Casimir bounds for Fe₆Cr as a six-armed star

Site 1 is Cr³⁺ (s = 3/2); sites 2…7 are Fe³⁺ (s = 5/2). H = Σ J Sᵢ·Sⱼ over 6 bonds (model values, cm⁻¹):
J = 30 on 1–2, 1–3, 1–4, 1–5, 1–6, 1–7
Bound E₀, the lowest of its 186,624 energies, by splitting H into solvable pieces.

Bounds are rounded outwards (lower ones down, upper ones up). Gaps come from the printed bounds.

If H is a sum of pieces, E₀ is at least the sum of their lowest eigenvalues. S(A) sums the spins on the sites A, so S(A)² = Σ s(s+1) + 2Σ Sᵢ·Sⱼ. Two such spins of sizes a and b, coupled to c (written a ⊗ b → c), have S(A)·S(B) = [c(c+1) − a(a+1) − b(b+1)]/2.

Minimizing each bond, E₀ ≥ −6×30×(3/2)×(5/2 + 1) = −945. That would need S₁·S(2…7) = −6×5.25 = −31.5, below its minimum −24.

A star is a site with some of its neighbours. A linear program shares the couplings among stars:
  30 S₁·S(2…7) ≥ −30×(3/2)×(15 + 1) = −720
So E₀ ≥ −720.

Any state's mean energy bounds E₀ from above. A collinear state with 2…7 down satisfies every bond and gives −6×112.5 = −675. In a coupled state Sᵢ acts as gᵢS(A) (projection theorem), with g = 1 at first. Joining A to B adds the energy K times the product S(A)·S(B), where K = Σ J gᵢgⱼ over the bonds between them:
  Align S(2…7) to 15: g = 1/6.
  S₁ with S(2…7), 3/2 ⊗ 15 → 27/2: product (195.75 − 3.75 − 240)/2 = −24, K = 6×30×(1/6) = 30, energy −720.
So E₀ ≤ −720, with S = 27/2.

method | certified E₀ | relative gap to −720.00
6 bonds | ≥ −945.00 | 31%
+ 57 stars | ≥ −720.00 | 0
SDP, ⟨O†O⟩ ≥ 0 for O linear in the spins (2 moments, <0.1 s) | ≥ −1031.08 | 43%
SDP, O quadratic (9 moments, <0.1 s) | ≥ −720.001 | <0.001%
collinear | ≤ −675.00 | 6.3%
coupled | ≤ −720.00 | 0

The bounds meet: E₀ = −720 cm⁻¹ exactly, and the coupled state minimizes every piece of the last split at once.